Proving Temple's hypothesis for ¹Σ⁺, ³Σ⁺ and ³Π in two electrons on charges 5/4 and 3/4 at R = 4 bohr

Two electrons move in the continuum around fixed point charges: X(1) and X(2) are a distance R apart, where R = 4. In atomic units Ĥ = h₁ + h₂ + 1/r₁₂, with h = −∇²/2 − (5/4)/r_X(1) − (3/4)/r_X(2). Energies omit the Coulomb energy among the centres, (15/16)/4 = 0.234375. The point group is C∞v, of whose rotations about the z axis only multiples of 45° are used to sort the states. In each of the sectors ¹Σ⁺ (totally symmetric), ³Σ⁺ and ³Π (transforming like x), the levels are E₀ ≤ E₁ ≤ …, with each multiplet counted once. How much repulsion must a bound on E₁ keep for Temple's inequality to bound E₀?

Bounds are rounded outwards (lower ones and ρ down, upper ones up). Gaps and widths come from the printed numbers, and the gaps are rounded up.

For a normalized ψ of K symmetrized correlated Gaussians, λ = ⟨Ĥ⟩ is an upper bound and r = (Ĥ − λ)ψ is the residual. If λ < ρ ≤ E₁, then (Ĥ − E₀)(Ĥ − ρ) ≥ 0, which gives Temple's E₀ ≥ λ − ‖r‖²/(ρ − λ). Even with half its kinetic energy, h is certified to stay above −1.86. So with T the electrons' kinetic energy and any s > 0, Ĥ + c ≥ (T + s)/2 for c = 3.72 + s/2. Dividing the product by Ĥ + c discounts the residual's short wavelengths, and gives the weighted bound E₀ ≥ λ − μ(ρ + c)/(ρ − λ) for a certified μ ≥ 2⟨r|(T + s)⁻¹|r⟩. Both norms are rounded up far enough to cover the rounding of λ.

The states of h below −0.103 are counted by the eigenvalues above 1 of its Birman–Schwinger kernel. Expanding that in 1300 Sturmians, with a bound on the rest, shows that eigenvalue number 30 is at most 0.971, so there are only 29: 9×σ + 6×π + 3×δ + φ. Gaussian orbitals |i⟩ approximate those, and 2×σ + 2×π more, marked °, allow for correlation. Bounds on their residuals prove h ≥ Σ eᵢ|i⟩⟨i| − 0.103(1 − P), where P projects on all 35. These are the main ones used below, with their radius about the centre of charge, their mean inverse distance from each kind of centre (which shows where they sit) and their e:

orbital | √⟨r²⟩ | ⟨1/r_X(1)⟩ | ⟨1/r_X(2)⟩ | e
1σ | 1.98 | 1.24 | 0.26 | −0.9721
2σ | 2.97 | 0.31 | 0.77 | −0.5846
1π | 3.82 | 0.34 | 0.25 | −0.3618
3σ | 5.13 | 0.34 | 0.17 | −0.3141
4σ | 4.2 | 0.33 | 0.35 | −0.2831
5σ | 6.8 | 0.18 | 0.25 | −0.2312
2π | 5.6 | 0.22 | 0.24 | −0.2288
3π | 8.3 | 0.17 | 0.14 | −0.1791
6σ | 10 | 0.16 | 0.11 | −0.1594
7σ | 9.4 | 0.16 | 0.17 | −0.1476
8σ | 8.8 | 0.14 | 0.14 | −0.1322
4π | 9.1 | 0.13 | 0.14 | −0.1296
5π | 11 | 0.12 | 0.13 | −0.1267
6π | 14 | 0.10 | 0.09 | −0.1064
11σ° | 5.1 | 0.97 | 0.43 | −0.0449

Without repulsion a configuration has its bare energy, the sum of its e. A state with an electron outside P is only known to lie above −0.9721 − 0.103 = −1.0751, a ceiling on every bound from these orbitals. Bazley's projection restores part of the repulsion: by Cauchy–Schwarz, 1/r₁₂ is at least the operator that is (Q r₁₂ Q)⁻¹ on a set Q of configurations and 0 elsewhere, so that replacement lowers every level. A bound is set either by an eigenvalue of the matrix inside Q or by something left outside. Q starts from the lowest two configurations. Each later step adds the lowest one outside if that holds the bound down, and otherwise the one that gains most at that step. The first few give a certificate: with their bare energies D on a diagonal and a rounded matrix M ≥ Q r₁₂ Q, completing squares in D + M⁻¹ − x leaves as many negative ones as there are eigenvalues below x. That is done with the exact M⁻¹ and shown rounded, without terms under 0.0005, and rounding M and x can leave it a little below the table's row for the same configurations. The conclusions use each table's last row, and not these short certificates. Each table also shows how far below λ the two bounds on E₀ fall with that ρ, rounded up.

¹Σ⁺ has 11·12/2 (σ⊗σ) + 8·9/2 (π⊗π) + 3·4/2 (δ⊗δ) + 1·2/2 (φ⊗φ) = 109 configurations. With K = 256 (36 s), λ = −1.3610407, ‖r‖² = 0.00898, s = 1, c = 4.22 and μ = 4.39×10⁻⁷.

added to Q | its bare energy | ρ set by | ρ | ρ − λ | Temple gap | weighted gap
nothing |  | 1σ 2σ | −1.557 | −0.1959593 | no bound | no bound
(1σ)² | −0.9721 − 0.9721 = −1.9442 | Q's matrix | −1.383 | −0.0219593 | no bound | no bound
1σ 2σ | −0.9721 − 0.5846 = −1.5567 | 1σ 3σ | −1.287 | 0.0740407 | 0.122 | 0.0000174
1σ 3σ | −0.9721 − 0.3141 = −1.2862 | Q's matrix | −1.267 | 0.0940407 | 0.0955 | 0.0000138
1σ 11σ° | −0.9721 − 0.0449 = −1.0170 | Q's matrix | −1.263 | 0.0980407 | 0.0916 | 0.0000133
1σ 5σ | −0.9721 − 0.2312 = −1.2033 | Q's matrix | −1.262 | 0.0990407 | 0.0907 | 0.0000132
1σ 7σ | −0.9721 − 0.1476 = −1.1197 | Q's matrix | −1.261 | 0.1000407 | 0.0898 | 0.0000130
all 109 |  | Q's matrix | −1.249 | 0.1120407 | 0.0802 | 0.0000117

In this order it takes two configurations to lift ρ above λ. For the first three, with x = −1.267:

rows of M | rows of M⁻¹, to four decimals | diagonal of D + M⁻¹ − x
1.782  −0.393  −0.428 | 0.5864  0.0549  0.0547 | −0.0908
−0.393  3.948  0.251 | 0.0549  0.2594  −0.0096 | −0.0303
−0.428  0.251  4.339 | 0.0547  −0.0096  0.2364 | 0.2172

The quadratic form is about 0.217(v₃ + 0.252v₁ − 0.044v₂)² − 0.105(v₁ − 0.548v₂)² + 0.0007v₂². Outside Q nothing is below 1σ 4σ at −1.2552, so E₁ ≥ −1.267.

³Σ⁺ has 11·10/2 (σ⊗σ) + 8·7/2 (π⊗π) + 3·2/2 (δ⊗δ) = 86 configurations. With K = 256 (38 s), λ = −1.30323576, ‖r‖² = 0.00741, s = 1, c = 4.22 and μ = 2.66×10⁻⁷.

added to Q | its bare energy | ρ set by | ρ | ρ − λ | Temple gap | weighted gap
nothing |  | 1σ 3σ | −1.287 | 0.01623576 | 0.457 | 0.00004806
1σ 2σ | −0.9721 − 0.5846 = −1.5567 | 1σ 3σ | −1.287 | 0.01623576 | 0.457 | 0.00004806
1σ 3σ | −0.9721 − 0.3141 = −1.2862 | 1σ 4σ | −1.256 | 0.04723576 | 0.157 | 0.00001670
1σ 4σ | −0.9721 − 0.2831 = −1.2552 | 1σ 5σ | −1.204 | 0.09923576 | 0.0747 | 0.00000809
1σ 5σ | −0.9721 − 0.2312 = −1.2033 | 1σ 6σ | −1.132 | 0.17123576 | 0.0433 | 0.00000480
1σ 6σ | −0.9721 − 0.1594 = −1.1315 | 1σ 7σ | −1.120 | 0.18323576 | 0.0405 | 0.00000451
1σ 7σ | −0.9721 − 0.1476 = −1.1197 | 1σ 8σ | −1.105 | 0.19823576 | 0.0374 | 0.00000418
all 86 |  | Q's matrix | −1.078 | 0.22523576 | 0.0329 | 0.00000372

Dropping the repulsion already gives ρ > λ. For the first three, with x = −1.066:

rows of M | rows of M⁻¹, to four decimals | diagonal of D + M⁻¹ − x
4.17  −0.19  −0.60 | 0.2451  0.0119  0.0331 | −0.2456
−0.19  4.47  −0.20 | 0.0119  0.2247  0.0115 | 0.0045
−0.60  −0.20  4.52 | 0.0331  0.0115  0.2261 | 0.0369

The quadratic form is about −0.246(v₁ − 0.048v₂ − 0.135v₃)² + 0.0414(v₃ + 0.317v₂)² + 0.0009v₂². Outside Q nothing is below 1σ 5σ at −1.2033, so E₁ ≥ −1.2033.

³Π has 11·8 (σ⊗π) + 8·3 (π⊗δ) + 3·1 (δ⊗φ) = 115 configurations. With K = 256 (40 s), λ = −1.088163, ‖r‖² = 0.0138, s = 1, c = 4.22 and μ = 3.55×10⁻⁶. This ψ also reaches ³Φ, which Bazley's bound puts above −1.0751.

added to Q | its bare energy | ρ set by | ρ | ρ − λ | Temple gap | weighted gap
nothing |  | 1σ 2π | −1.201 | −0.112837 | no bound | no bound
1σ 1π | −0.9721 − 0.3618 = −1.3339 | 1σ 3π | −1.152 | −0.063837 | no bound | no bound
1σ 2π | −0.9721 − 0.2288 = −1.2009 | 1σ 4π | −1.102 | −0.013837 | no bound | no bound
1σ 3π | −0.9721 − 0.1791 = −1.1512 | 1σ 5π | −1.099 | −0.010837 | no bound | no bound
1σ 4π | −0.9721 − 0.1296 = −1.1017 | Q's matrix | −1.095 | −0.006837 | no bound | no bound
1σ 5π | −0.9721 − 0.1267 = −1.0988 | 1σ 6π | −1.079 | 0.009163 | 1.51 | 0.001217
1σ 6π | −0.9721 − 0.1064 = −1.0785 | ceiling | −1.076 | 0.012163 | 1.14 | 0.000918

In this order it takes five configurations to lift ρ above λ. For the first five, with x = −1.034:

rows of M | rows of M⁻¹, to four decimals | diagonal of D + M⁻¹ − x
3.96  −0.63  −0.97  −0.01  −0.18 | 0.2656  0.0300  0.0322  0.0016  0.0103 | −0.0343
−0.63  5.74  0.38  −0.67  −1.52 | 0.0300  0.1860  −0.0035  0.0125  0.0259 | 0.0191
−0.97  0.38  7.84  0.08  −0.59 | 0.0322  −0.0035  0.1323  −0.0019  0.0074 | 0.0151
−0.01  −0.67  0.08  8.88  0.56 | 0.0016  0.0125  −0.0019  0.1138  −0.0042 | 0.0461
−0.18  −1.52  −0.59  0.56  10.78 | 0.0103  0.0259  0.0074  −0.0042  0.0972 | 0.0324

The quadratic form is about 0.0461(v₄ + 0.035v₁ + 0.270v₂ − 0.041v₃ − 0.092v₅)² − 0.0343(v₁ − 0.860v₂ − 0.940v₃ − 0.306v₅)² + 0.0453(v₃ + 0.546v₂ + 0.377v₅)² + 0.0288(v₅ + 0.928v₂)² + 0.0028v₂². Outside Q nothing is below 1σ 6π at −1.0785, so E₁ ≥ −1.0785.

Below, E₀ is enclosed by λ and the smallest gap. Separate Ritz calculations bound E₁ from above. The width of E₀'s enclosure is given relative to the ionization energy (the ion's ground energy, from a separate trial function, less this level's upper bound: −0.972 + 1.361 = 0.389 for ¹Σ⁺, −0.972 + 1.303 = 0.331 for ³Σ⁺, −0.972 + 1.088 = 0.116 for ³Π).

sector | leading configurations of E₀ → E₁ (uncertified) | E₀ | width | E₁ | E₁ − E₀
¹Σ⁺ | (1σ)² (49%) → 1σ 2σ (45%) | [−1.3610524, −1.3610407] | 0.0030% | [−1.249, −1.222] | [0.112, 0.140]
³Σ⁺ | 1σ 2σ (96%) → 1σ 3σ (44%) | [−1.30323948, −1.30323576] | 0.0011% | [−1.078, −1.075] | [0.225, 0.229]
³Π | 1σ 1π (65%) → not identified | [−1.089081, −1.088163] | 0.79% | [−1.076, −1.029] | [0.012, 0.061]

The second Ritz value of ψ's Gaussians, −1.072 in ³Σ⁺ and −1.026 in ³Π, is above E₁ and would be a false ρ. The lowest triplet is ³Σ⁺, as the same methods give ³Π ≥ −1.089081 and at least −1.0751 in every other sector.